Bounds on ground-state correlations in the site-dependent Hubbard model on the ladder with unequal legs at n = 1

Spin-½ electrons move on an infinite one-dimensional lattice with sites A, B, C and D in each cell. Each cell's bonds, with the far end's cell offset in brackets, are of four types:
  α (one leg): A–C, C–A(1), with t = 1
  β (the other leg): B–D, D–B(1), with t = 0.7
  γ (rungs): A–B, with t = 1
  δ (rungs): C–D, with t = 1
Each site has three bonds.

  H = −Σ_bonds t T_ij + Σ_sites (U/2) q_i²,

with T_ij = Σ_σ (c†_iσ c_jσ + h.c.) and q_i = n_i − 1. Here U = 0 on A and D; U = 12 on B and C. There is n = 1 electron per site, and e is the ground-state energy per site. What can be proved about ⟨q(C0)²⟩ and ⟨S(C0)·S(D0)⟩, with S_i the spin at i, and about other local means, in any ground state averaged over the translations and point symmetries of H? Sites are named by position, so B1 is site B of cell 1.

Bounds and proved ranges are rounded outwards (lower ends down, upper ends up). Percentages and ratios come from the printed numbers.

Averaging also over spin rotations and the particle–hole symmetry changes none of the means bounded here. The state's expectation values (moments) have the given density, and obey four more kinds of constraint. Minimizing and maximizing a mean over all symmetric moments that do so is a semidefinite program, whose dual certifies the range.

Positivity: ⟨O†O⟩ ≥ 0 for every O on one bond, and for all linear combinations of the following. Operators are taken from windows: those of radius 0 to 2, counted in bonds, around the sites B0 D0 hold 2, 6 and 10 sites. The largest supplies c_i; b_i. That of radius 1 supplies S_i; {n_i, n_i²}; c_i c_i; c†_i c_j; c_i c_j; q_i c_j; S_i c_j; c†_i c_j c_j; S_i S_j; S_i c_l. Here a pair i, j is a bond; l is two bonds from i; b_iσ = (2n_i,−σ − 1)c_iσ. Adjoints and all spin components are included. Positivity is also imposed for all O on the sites A0 B0 C0, B0 C0 D0 and A0 C0 D0. These involve 728 moments and give e ≥ −0.5677.

Energy: a ground state lies below every trial state. Uncorrelated sites, filled at random so as to minimize just the on-site terms, have energy 0. A Hartree–Fock state (local spins up to 0.46, hardly any net spin) gives e ≤ −0.3856. Matrix-product states of bond dimension 16, 40 and 100 give e ≤ −0.4903, −0.5064 and −0.5122. So the moments' energy is held below −0.5122.

Stationarity: ⟨[H, O]⟩ = 0 for every number-conserving O. A search among O of low degree gave 34 independent equations with no new moments, raising the bound to −0.5627. Of six simple examples, the three most violated without stationarity follow. We write P_ij = c†_i↑ c†_i↓ c_j↓ c_j↑ + h.c., X_ij = Σ_σ (c†_iσ c_jσ + h.c.)(n_i,−σ − ½), Y_ij = Σ_σ (c†_iσ c_jσ + h.c.)(n_i,−σ − n_j,−σ)², S_ij = ½ c†_i σ c_j + h.c. (σ being the Pauli matrices) and R_kij = c†_k↑ c†_k↓ (c_i↓ c_j↑ + c_j↓ c_i↑) + h.c.
O = Σ_σ (n_i,−σ − ½) c†_iσ c_jσ − h.c., with i = C1, j = A1, gives after merging equivalent terms
  −1 + 2⟨q(C1)²⟩ + 3⟨T(A1,C1)⟩ − ⟨q(A1) q(C1)⟩ + 4⟨S(A1)·S(C1)⟩ + 2⟨P(A1,C1)⟩ + ⟨X(C1,B1)⟩ + ⟨X(C0,C1)⟩ − 0.5⟨q(C1) T(A1,D1)⟩ + 2⟨S(C1)·S(A1,D1)⟩ + ⟨R(C1,A1,D1)⟩ − 0.5⟨q(C1) T(A1,A2)⟩ + 2⟨S(C1)·S(A1,A2)⟩ + ⟨R(C1,A1,A2)⟩ = 0.
From the best trial state's unrounded means these terms are about −1.000, 0.287, 2.210, 0.045, −0.792, 0.089, 0.036, 0.016, 0.043, −0.543, 0.085, 0.043, −0.613 and 0.086, with sum −0.008. Without stationarity, the moments found at the lowest and highest ⟨q(C0)²⟩ make it −1.61 and 1.50.
O = Σ_σ (n_i,−σ − ½) c†_iσ c_jσ − h.c., with i = A1, j = C1, gives after merging equivalent terms
  −1 + 2⟨q(A1)²⟩ − 3⟨T(A1,C1)⟩ − ⟨q(A1) q(C1)⟩ + 4⟨S(A1)·S(C1)⟩ + 2⟨P(A1,C1)⟩ + 6⟨Y(A1,C1)⟩ + ⟨X(A1,D1)⟩ + ⟨X(A1,A2)⟩ − 0.5⟨q(A1) T(B1,C1)⟩ + 2⟨S(A1)·S(B1,C1)⟩ + ⟨R(A1,B1,C1)⟩ − 0.5⟨q(A1) T(C0,C1)⟩ + 2⟨S(A1)·S(C0,C1)⟩ + ⟨R(A1,C0,C1)⟩ = 0.
Without stationarity, the moments found at the lowest and highest ⟨q(C0)²⟩ make it −0.59 and 0.37.
O = Σ_σ (n_i,−σ − ½) c†_iσ c_jσ − h.c., with i = B1, j = D1, gives after merging equivalent terms
  −0.7 + 1.4⟨q(B1)²⟩ + ⟨X(B1,C1)⟩ + 3⟨T(B1,D1)⟩ − 0.7⟨q(B1) q(D1)⟩ + 2.8⟨S(B1)·S(D1)⟩ + 1.4⟨P(B1,D1)⟩ + 0.7⟨X(B1,B2)⟩ − 0.5⟨q(B1) T(A1,D1)⟩ + 2⟨S(B1)·S(A1,D1)⟩ + ⟨R(B1,A1,D1)⟩ − 0.35⟨q(B1) T(D0,D1)⟩ + 1.4⟨S(B1)·S(D0,D1)⟩ + 0.7⟨R(B1,D0,D1)⟩ = 0.
From the best trial state's unrounded means these terms are about −0.70, 0.12, 0.05, 1.57, 0.02, −0.54, 0.03, 0.005, 0.03, −0.35, 0.05, 0.02, −0.34 and 0.03, with sum −0.01. Without stationarity, the moments found at the lowest and highest ⟨q(C0)²⟩ make it −0.09 and −0.07.

Stability: the state is a ground state of H − μN for some chemical potential μ, so ⟨O†[H − μN, O]⟩ ≥ 0. This is imposed for linear combinations of one-site operators from the window of radius 1. Particle–hole symmetry allows μ = 0, so they may add or remove particles. For Hermitian O it is the sum rule ⟨[O, [H, O]]⟩ ≥ 0:
  O = q(C0) gives 2⟨T(A0,C0)⟩ + ⟨T(C0,D0)⟩ ≥ 0.

The table has the proved ranges as constraints are added, and then as some are weakened again.
constraints | ⟨q(C0)²⟩ | ⟨S(C0)·S(D0)⟩ | seconds
single bonds and energy | 0.000 to 0.759 | −0.745 to 0.247 | 0.1
positivity and energy | 0.048 to 0.267 | −0.567 to 0.163 | 2
+ stationarity | 0.085 to 0.196 | −0.539 to 0.145 | 2
+ stability | 0.085 to 0.173 | −0.539 to 0.145 | 2
all four, with the mean-field ceiling −0.3856 | 0.025 to 0.179 | −0.660 to 0.217 | 2
no energy ceiling | 0.004 to 0.179 | −0.660 to 0.233 | 2
no energy ceiling and no stability | 0.000 to 1.000 | −0.686 to 0.250 | 1
For ⟨q(C0)²⟩, stationarity narrows the range by 49%, and stability then narrows it by 21%. With no ceiling it is 2.0 times as wide, and there stability cuts 83% of the range. For ⟨S(C0)·S(D0)⟩, stationarity narrows the range by 6.3%. With no ceiling it is 1.3 times as wide.

With all constraints, the proved ranges are these, beside uncertified values.
mean | bonds apart | proved range | best trial state | mean field
⟨q(C0)²⟩ | 0 | 0.085 to 0.173 | 0.144 | 0.136
⟨q(B0)²⟩ | 0 | 0.057 to 0.127 | 0.088 | 0.086
⟨q(A0)²⟩ | 0 | 0.113 to 0.814 | 0.363 | 0.168
⟨q(D0)²⟩ | 0 | 0.079 to 0.877 | 0.343 | 0.146
⟨T(A0,B0)⟩ | 1 | 0.130 to 0.972 | 0.534 | 0.556
⟨T(B0,D0)⟩ | 1 | 0.183 to 0.780 | 0.524 | 0.403
⟨T(C0,D0)⟩ | 1 | 0.192 to 0.996 | 0.699 | 0.588
⟨T(A0,C0)⟩ | 1 | 0.457 to 0.966 | 0.737 | 0.581
⟨S(C0)·S(D0)⟩ | 1 | −0.539 to 0.145 | −0.183 | −0.212
⟨S(A0)·S(B0)⟩ | 1 | −0.545 to 0.137 | −0.148 | −0.214
⟨S(A0)·S(C0)⟩ | 1 | −0.498 to 0.037 | −0.198 | −0.206
⟨S(B0)·S(D0)⟩ | 1 | −0.431 to 0.148 | −0.193 | −0.207
⟨q(A0) q(B0)⟩ | 1 | −0.106 to 0.054 | −0.029 | −0.039
⟨q(B0) q(D0)⟩ | 1 | −0.094 to 0.050 | −0.023 | −0.020
⟨q(C0) q(D0)⟩ | 1 | −0.127 to 0.076 | −0.042 | −0.043
⟨q(A0) q(C0)⟩ | 1 | −0.132 to 0.041 | −0.045 | −0.042

The sign of the spin correlation is left open for ⟨S(C0)·S(D0)⟩, ⟨S(A0)·S(B0)⟩, ⟨S(A0)·S(C0)⟩ and ⟨S(B0)·S(D0)⟩. The ranges exclude none of the mean-field values. The energy itself is known to 9.9% of the 0.5122 gained over the uncorrelated sites: −0.5627 ≤ e ≤ −0.5122.